Weighted Anderson clusters for a spin-½ Heisenberg strip with three sites and one pentagon per cell

Each cell n ∈ ℤ has spins aₙ, bₙ and cₙ of length ½ (ħ = 1), and

H = Σₙ [−aₙ·cₙ − bₙ·aₙ₊₁ − aₙ·aₙ₊₁ + cₙ·bₙ₊₁].

Bound the ground-state energy per cell, e, by sharing each coupling among its copies in a finite cluster, equally and then optimally.

Gaps come from the printed, rounded bounds.

If the translates of K add up to H, then e is at least K's lowest level. All bounds are verified and rounded outwards. On the consecutive sites a₁, b₁, c₁, a₂, b₂ (written a₁…b₂), equal shares give

K = −a₁·c₁ − b₁·a₂ − a₁·a₂ + c₁·b₂.

For total spin 3/2, with a₁ + b₁, a₁ + b₁ + c₁ and a₁ + b₁ + c₁ + a₂ of lengths (0, ½, 1), (1, ½, 1), (1, 3/2, 1) or (1, 3/2, 2), the matrix is [[1/4, √3/4, 0, 0], [√3/4, 1/12, 5√2/12, √30/12], [0, 5√2/12, 19/24, −√15/24], [0, √30/12, −√15/24, −9/8]]. The sectors of K begin at −0.889 for total spin ½ (5 multiplets), −1.354 for 3/2 (4) and −0.5 for 5/2 (1). The lowest is a root of 16λ⁴ − 28λ² + 4λ + 3. So e ≥ −1.354.

On a₁…a₃, equal shares give

K = −(1/2) (a₁·c₁ + a₂·c₂ + b₁·a₂ + b₂·a₃ + a₁·a₂ + a₂·a₃) + c₁·b₂.

The sectors of K begin at −0.871 for total spin ½ (14 multiplets), −1.121 for 3/2 (14), −(5 + √29)/8 ≈ −1.2981 for 5/2 (6) and −0.5 for 7/2 (1). So e ≥ −1.299.

The lowest multiplet has ⟨a₁·c₁⟩ = 0.09 and ⟨a₂·c₂⟩ = 0.25; ⟨b₁·a₂⟩ = 0.25 and ⟨b₂·a₃⟩ = 0.09. To first order, moving part of a negative coupling to a copy with a lower mean raises the level. Optimizing and rounding gives

K = −a₁·c₁ − b₂·a₃ − 0.5 a₁·a₂ − 0.5 a₂·a₃ + c₁·b₂.

The sectors of K begin at −(3 + √41)/8 ≈ −1.1754 for total spin ½, −(3 + √41)/8 ≈ −1.1754 for 3/2, −(3 + √41)/8 ≈ −1.1754 for 5/2 and −0.5 for 7/2. So e ≥ −1.176. These shares leave b₁ and c₂ out altogether.

Matrix-product states of bond dimension χ give e ≤ −0.99999 (χ = 2), −1.117 (χ = 4), −1.131 (χ = 8) and −1.132 (χ = 16 to 48). For 12 of the 27 clusters tried, picked by their results, the table has the lower bound with equal shares, that level's total spin, and the bound with optimized shares. A gap is the distance to −1.132 as a fraction of |e| ≈ 1.132.

cluster | spins | states | equal shares | total spin | gap | optimized | gap | time
a₁…b₂ | 5 | 32 | −1.354 | 3/2 | 20% | −1.354 | 20% | 0.01 s
c₁…b₃ | 6 | 64 | −1.294 | 1 | 14% | −1.294 | 14% | 0.01 s
a₁…a₃ | 7 | 128 | −1.299 | 5/2 | 15% | −1.176 | 3.9% | 0.04 s
a₁…b₃ | 8 | 256 | −1.247 | 2 | 10% | −1.176 | 3.9% | 0.08 s
c₁…b₄ | 9 | 512 | −1.213 | 3/2 | 7.2% | −1.176 | 3.9% | 0.1 s
a₁…a₄ | 10 | 1024 | −1.237 | 3 | 9.3% | −1.159 | 2.4% | 0.3 s
b₁…b₄ | 10 | 1024 | −1.239 | 2 | 9.5% | −1.176 | 3.9% | 0.6 s
c₁…c₄ | 10 | 1024 | −1.239 | 2 | 9.5% | −1.176 | 3.9% | 0.6 s
a₁…b₄ | 11 | 2048 | −1.209 | 5/2 | 6.8% | −1.159 | 2.4% | 0.7 s
c₁…b₅ | 12 | 4096 | −1.187 | 2 | 4.9% | −1.159 | 2.4% | 3 s
a₁…a₅ | 13 | 8192 | −1.210 | 7/2 | 6.9% | −1.150 | 1.6% | 5 s
c₁…a₆ | 14 | 16384 | −1.189 | 3 | 5.0% | −1.150 | 1.6% | 150 s

So −1.150 ≤ e ≤ −1.132. The lower bound comes from the row a₁…a₅, whose shares are listed below. Optimized, a₁…a₃ already beats the −1.187 of twelve spins with equal shares. The cluster b₁…b₄, which cuts a₁·c₁, a₁·a₂, c₀·b₁ on the left and a₄·c₄, b₄·a₅, a₄·a₅ on the right, leaves an optimized gap of 0.044, which is 1.6 times the 0.027 of a₁…a₄, which cuts b₀·a₁, a₀·a₁, c₀·b₁ on the left and a₄·c₄, a₄·a₅, c₃·b₄ on the right. On a₁…a₄ optimizing gains 0.078. With the rest kept equal, reweighting aₙ·cₙ, bₙ·aₙ₊₁ and aₙ·aₙ₊₁ alone recovers over 99.9% of the unrounded gain; cₙ·bₙ₊₁ alone, under 0.1%.

On a₁…a₅, the rounded shares below, listed from left to right, prove e ≥ −1.150. At the optimum, some state of the lowest level gives all copies of a term one mean. The means are uncertified.

term | copies' means at equal shares | new shares | common mean at the optimum | trial state
aₙ·cₙ | 0.12, 0.10, 0.11, 0.25 | −0.29, −0.36, −0.35, 0 | 0.139 | 0.129
bₙ·aₙ₊₁ | 0.25, 0.11, 0.10, 0.12 | 0, −0.34, −0.37, −0.29 | 0.139 | 0.129
aₙ·aₙ₊₁ | 0.23, 0.22, 0.22, 0.23 | −0.18, −0.32, −0.32, −0.18 | 0.211 | 0.204
cₙ·bₙ₊₁ | −0.69, −0.70, −0.69 | 0.32, 0.35, 0.33 | −0.660 | −0.672

Periodic rings have the uncertified energies per cell −1.1000 for 3 cells (above [−1.150, −1.132]), −1.1292 for 4 (above) and −1.1340 for 5 (inside).

With coupling J on cₙ·bₙ₊₁, the cluster a₁…a₃ has these rounded best shares. The upper bounds use χ ≤ 16.

J | equal-share bound | shares of aₙ·cₙ | bₙ·aₙ₊₁ | aₙ·aₙ₊₁ | e ≥ | e ≤
0.25 | −0.792 | −1, 0 | 0, −1 | −0.5, −0.5 | −0.747 | −0.709
0.5 | −0.951 | −1, 0 | 0, −1 | −0.5, −0.5 | −0.875 | −0.816
1.5 | −1.661 | −1, 0 | 0, −1 | −0.5, −0.5 | −1.508 | −1.478
2 | −2.028 | −1, 0 | 0, −1 | −0.5, −0.5 | −1.857 | −1.835